The three lowest ³Pᵉ levels of C⁴⁺, with the nucleus screened at κ = 0.1

Two electrons move in continuous space around a fixed nucleus of charge 6. In atomic units,
H = p₁²/2 + p₂²/2 − 6exp(−0.1r₁)/r₁ − 6exp(−0.1r₂)/r₂ + 1/r₁₂.
The ³Pᵉ sector has L = 1, even parity and antisymmetry in the positions of 1 and 2. It has no s orbitals, so its continuum starts at E∞, the screened 2p energy of C⁵⁺. Enclose its lowest levels E₁ ≤ E₂ ≤ E₃, relative to the binding energies Bₖ = E∞ − Eₖ, taking the bound on E₄ from a homotopy.

Bounds and the final ranges are rounded outwards (lower ends down, upper ends up), but Ritz values along the path to the nearest. Gaps, shortfalls and margins come from the printed numbers, unless stated otherwise.

The start. Dropping 1/r₁₂ leaves H(0), two electrons in −6exp(−0.1r)/r. Counting nodes in interval arithmetic gives −3.924226701 ≤ E∞ ≤ −3.924226700. Every other orbital with l ≥ 1 lies above −1.5, and twice that exceeds E∞, so below E∞ one electron stays in 2p. Screening raises a level by between 0 and 0.6:
orbital | Coulomb | screened ≥ | Coulomb + 0.6
2p | −4.50000 | −3.92423 | −3.90000
3p | −2.00000 | −1.45817 | −1.40000
4p | −1.12500 | −0.62670 | −0.52500
5p | −0.72000 | −0.27216 | −0.12000
6p | −0.50000 | −0.10711 | 0.10000
7p | −0.36735 | −0.03184 | 0.23265
Adding E∞, the lowest ³Pᵉ levels of H(0) are at least −7.8485 (2p²), −5.3824 (2p3p), −4.5510 (2p4p), −4.1964 (2p5p), −4.0314 (2p6p) and −3.9561 (2p7p).

The homotopy. H(t) = H(0) + t/r₁₂ increases with t, so a lower bound on a level holds for all later t. Each step picks a t at which level j is still under the known bound ρ on level j + 1, and bounds level j by Temple's inequality, Eⱼ ≥ ⟨H⟩ − σ²/(ρ − ⟨H⟩), for a function of 93 terms with variance σ². It starts from H(0)'s level 6, and rounds each bound down:
t | known | ⟨H(t)⟩ | σ² | new
0.625 | E₆ ≥ −3.9561 | −3.95728 | 1.98e-6 | E₅ ≥ −3.959
1 | E₅ ≥ −3.959 | −4.01410 | 6.75e-6 | E₄ ≥ −4.0143
So the index falls from 6 to 4, and that level's Ritz value at t = 1 is −4.0141.

The lowest Ritz values along the path, in the homotopy's space of 93 terms, with – for those above E∞:
t | E₁ | E₂ | E₃ | E₄ | E₅
0 | −7.8485 | −5.3824 | −4.5509 | −4.1964 | −4.0313
0.25 | −7.6056 | −5.2419 | −4.4716 | −4.1473 | −4.0002
0.5 | −7.3676 | −5.1061 | −4.3952 | −4.1005 | −3.9710
0.75 | −7.1345 | −4.9752 | −4.3217 | −4.0560 | −3.9441
1 | −6.9063 | −4.8492 | −4.2514 | −4.0141 | –

Temple and Lehmann. Take the bound on E₄ as ρ = −4.0143. No level lies between E₃ and ρ, so (H − E₃)(H + 4.0143) ≥ 0. Any ψ with ⟨H⟩ < −4.0143 and variance σ² then gives E₃ ≥ ⟨H⟩ − σ²/(−4.0143 − ⟨H⟩). Temple's bound uses the third Rayleigh–Ritz function, and Lehmann's the function that maximizes the right-hand side, among
ψ = AP(Ω) exp(−3r₁ − 1.6r₂) + AP(Ω − 2) exp(−4.5r₁ − 4.5r₂) − (1 ↔ 2),
where wⱼ = xⱼ + iyⱼ, A = w₁z₂ − z₁w₂, and each P(n) is any polynomial of degree n in r₁, r₂, r₁₂ (absent for n < 0). The table gives the Ritz upper bound, that function's variance, the two lower bounds, and the gap from Lehmann to Ritz.
Ω | terms | Ritz | σ² | Temple | Lehmann | gap/B₃ | seconds
1 | 4 | −1.99 | 7.80 | – | – | – | 0.04
2 | 11 | −4.138 | 0.387 | −7.3 | −4.86 | 2.2 | 0.2
3 | 23 | −4.239 | 0.0505 | −4.47 | −4.271 | 0.098 | 0.3
4 | 42 | −4.2502 | 0.00840 | −4.286 | −4.2528 | 0.0079 | 0.6
5 | 69 | −4.25135 | 8.23e-4 | −4.2549 | −4.25152 | 5.2e-4 | 1
6 | 106 | −4.251433 | 7.57e-5 | −4.25176 | −4.251447 | 4.3e-5 | 2
7 | 154 | −4.25143911 | 5.16e-6 | −4.251461 | −4.25144011 | 3.1e-6 | 4
Up to Ω = 1 the Ritz value exceeds −4.0143, so no lower bound is given. At Ω = 3, by the unrounded values, Lehmann gives up about 0.0076 in ⟨H⟩ to cut σ² from 0.0505 to 0.00834. Interval arithmetic certifies −4.25144011 ≤ E₃ ≤ −4.25143911, and the upper bound gives the scale B₃ ≈ 0.3272.

A certificate of 10 terms:
ψ = (1 − 1.285r₂ + 0.4278r₂² − 0.02876r₂r₁₂ − 0.1613r₂³ + 0.008406r₂²r₁₂ − 0.007356r₁r₂r₁₂ + 0.04598r₂⁴ + 0.002273r₁r₂²r₁₂) A exp(−3r₁ − 1.6r₂) + (1.335r₂r₁₂) A exp(−4.5r₁ − 4.5r₂) − (1 ↔ 2)
has ⟨H⟩ ≈ −4.2470 and σ² ≈ 0.00480. Subtracting 0.00480/0.2327 gives E₃ ≥ −4.268, which is 0.051 B₃ short of the upper bound. Refitting without each term in turn, with unrounded coefficients, multiplies the shortfall by 15, 12, 3.1, 1.2, 2.3, 1.1, 1.1, 6.8, 1.1, 3.4.

What mattered for E₃. With the space at Ω = 6 restricted in one way at a time, the unrounded bounds lie this far from the unrounded Ritz value at Ω = 7, in units of B₃:
restriction | terms | Ritz above | Lehmann below
full space | 106 | 1.7e-5 | 2.2e-5
without exp(−4.5r₁ − 4.5r₂) | 84 | 7.5e-5 | 5.2e-4
no r₁₂ in P | 37 | 0.0030 | 0.067
even powers of r₁₂ in P | 64 | 1.1e-4 | 0.019
P linear in r₁₂ | 64 | 3.9e-5 | 0.0028
P quadratic in r₁₂ | 83 | 1.7e-5 | 1.2e-4

Level 2. The lower bound on E₃, rounded down, now serves as ρ = −4.252, with
ψ = AP(Ω) exp(−3r₁ − 2.2r₂) + AP(Ω − 2) exp(−4.5r₁ − 4.5r₂) − (1 ↔ 2).
Ω | terms | Ritz | σ² | Temple | Lehmann | gap/B₂ | seconds
1 | 4 | −4.68 | 0.477 | −5.8 | −5.67 | 1.1 | 0.06
2 | 11 | −4.8409 | 0.0562 | −4.937 | −4.862 | 0.023 | 0.1
3 | 23 | −4.8487 | 0.00472 | −4.8567 | −4.8500 | 0.0014 | 0.3
4 | 42 | −4.84916 | 2.27e-4 | −4.84955 | −4.84927 | 1.2e-4 | 0.6
5 | 69 | −4.8491769 | 1.47e-5 | −4.849202 | −4.849188 | 1.2e-5 | 1
6 | 106 | −4.84917748 | 1.10e-6 | −4.8491794 | −4.8491787 | 1.3e-6 | 3
At Ω = 2, by the unrounded values, Lehmann gives up about 0.0078 in ⟨H⟩ to cut σ² from 0.0562 to 0.0167. So −4.8491787 ≤ E₂ ≤ −4.84917748, and the upper bound gives the scale B₂ ≈ 0.9250.

A certificate of 9 terms:
ψ = (r₂ − 0.133r₁ + 0.129r₁₂ − 1.06r₂² − 0.117r₂r₁₂ + 0.287r₂³ − 0.0676r₂⁴) A exp(−3r₁ − 2.2r₂) + (0.632 + 1.8r₂) A exp(−4.5r₁ − 4.5r₂) − (1 ↔ 2)
has ⟨H⟩ ≈ −4.84861 and σ² ≈ 0.00467. Subtracting 0.00467/0.59661 gives E₂ ≥ −4.8565, which is 0.0079 B₂ short of the upper bound. Refitted without each term in turn, the shortfall grows by factors of 15, 3.8, 6.9, 11, 4.9, 2.9, 2.8, 15, 6.0.

Where the slack in E₂ is. By quadrature, each range of the larger distance holds these shares of the Ritz function's probability and variance:
max(r₁, r₂) | probability at Ω = 5 | σ² at Ω = 2 | σ² at Ω = 5
below 0.3 | < 0.1% | 13.1% | 13.2%
0.3 to 0.9 | 9.9% | 46.8% | 39.3%
0.9 to 3 | 65.2% | 29.7% | 38.9%
3 to 6 | 24.8% | 10.4% | 6.6%
above 6 | 0.1% | < 0.1% | 2.0%

Level 1. The lower bound on E₂, rounded down, now serves as ρ = −4.85, with
ψ = AP(Ω) exp(−3r₁ − 3r₂) + AP(Ω − 2) exp(−6.6r₁ − 6.6r₂) − (1 ↔ 2).
Ω | terms | Ritz | σ² | Temple | Lehmann | gap/B₁ | seconds
0 | 1 | −6.864 | 0.240 | −6.99 | −6.99 | 0.042 | 0.03
1 | 3 | −6.9035 | 0.0301 | −6.919 | −6.9121 | 0.0029 | 0.05
2 | 8 | −6.906225 | 0.00172 | −6.90707 | −6.90691 | 2.3e-4 | 0.2
3 | 16 | −6.906274 | 3.22e-4 | −6.90644 | −6.90640 | 4.2e-5 | 0.3
5 | 47 | −6.9062829 | 1.07e-5 | −6.9062882 | −6.9062862 | 1.1e-6 | 0.9
So −6.9062862 ≤ E₁ ≤ −6.9062829, and the upper bound gives the scale B₁ ≈ 2.982.

A certificate of 8 terms:
ψ = (1 + 0.18r₁₂ + 0.21r₂² − 0.1r₁r₂ + 0.18r₂r₁₂ − 0.085r₁₂² − 0.069r₂²r₁₂ + 0.015r₁₂³) A exp(−3r₁ − 3r₂) − (1 ↔ 2)
has ⟨H⟩ ≈ −6.905787 and σ² ≈ 0.00169. Subtracting 0.00169/2.055787 gives E₁ ≥ −6.90661, which is 1.1e-4 B₁ short of the upper bound. Refitted without each term in turn, the shortfall grows by factors of 720, 17, 15, 6.4, 4.0, 5.0, 2.3, 2.2.

Uncertified moments of three trial functions for E₁, where a cusp is the mean logarithmic slope of ψ/A at contact:
function | Ritz, Ω = 2 | Lehmann, Ω = 2 | Ritz, Ω = 5
⟨r₁⟩ = ⟨r₂⟩ | 0.8919 | 0.8916 | 0.8920
⟨r₁₂⟩ | 1.308 | 1.307 | 1.308
⟨1/r₁₂⟩ | 0.9032 | 0.9038 | 0.9031
cusp in r₁ (Kato's value: −3) | −3.005 | −3.007 | −2.992
cusp in r₁₂ (Kato's value: 0.25) | 0.195 | 0.212 | 0.247

What the starting level buys:
start at t = 0 | steps in t | E₄ ≥ | margin over E₃'s upper bound, in B₃
E₄ ≥ −4.1964 | none | −4.1964 | 0.17
E₅ ≥ −4.0314 | 0.88 | −4.0365 | 0.66
E₆ ≥ −3.9561 | 0.625, 1 | −4.0143 | 0.72

What follows. One unit of energy is about 27.211 eV, and the approximate values come from the lower ends. The last 2 columns show how far each lower bound falls short of the best upper one, divided by that level's scale.
k | Bₖ | ≈ Bₖ in eV | H(0) | Lehmann
1 | 2.9820561 to 2.9820595 | 81.1 | 0.32 | 1.1e-6
2 | 0.92495077 to 0.92495200 | 25.2 | 0.58 | 1.3e-6
3 | 0.32721240 to 0.32721341 | 8.90 | 0.92 | 3.1e-6
The fourth ³Pᵉ level is bound by at most 0.091.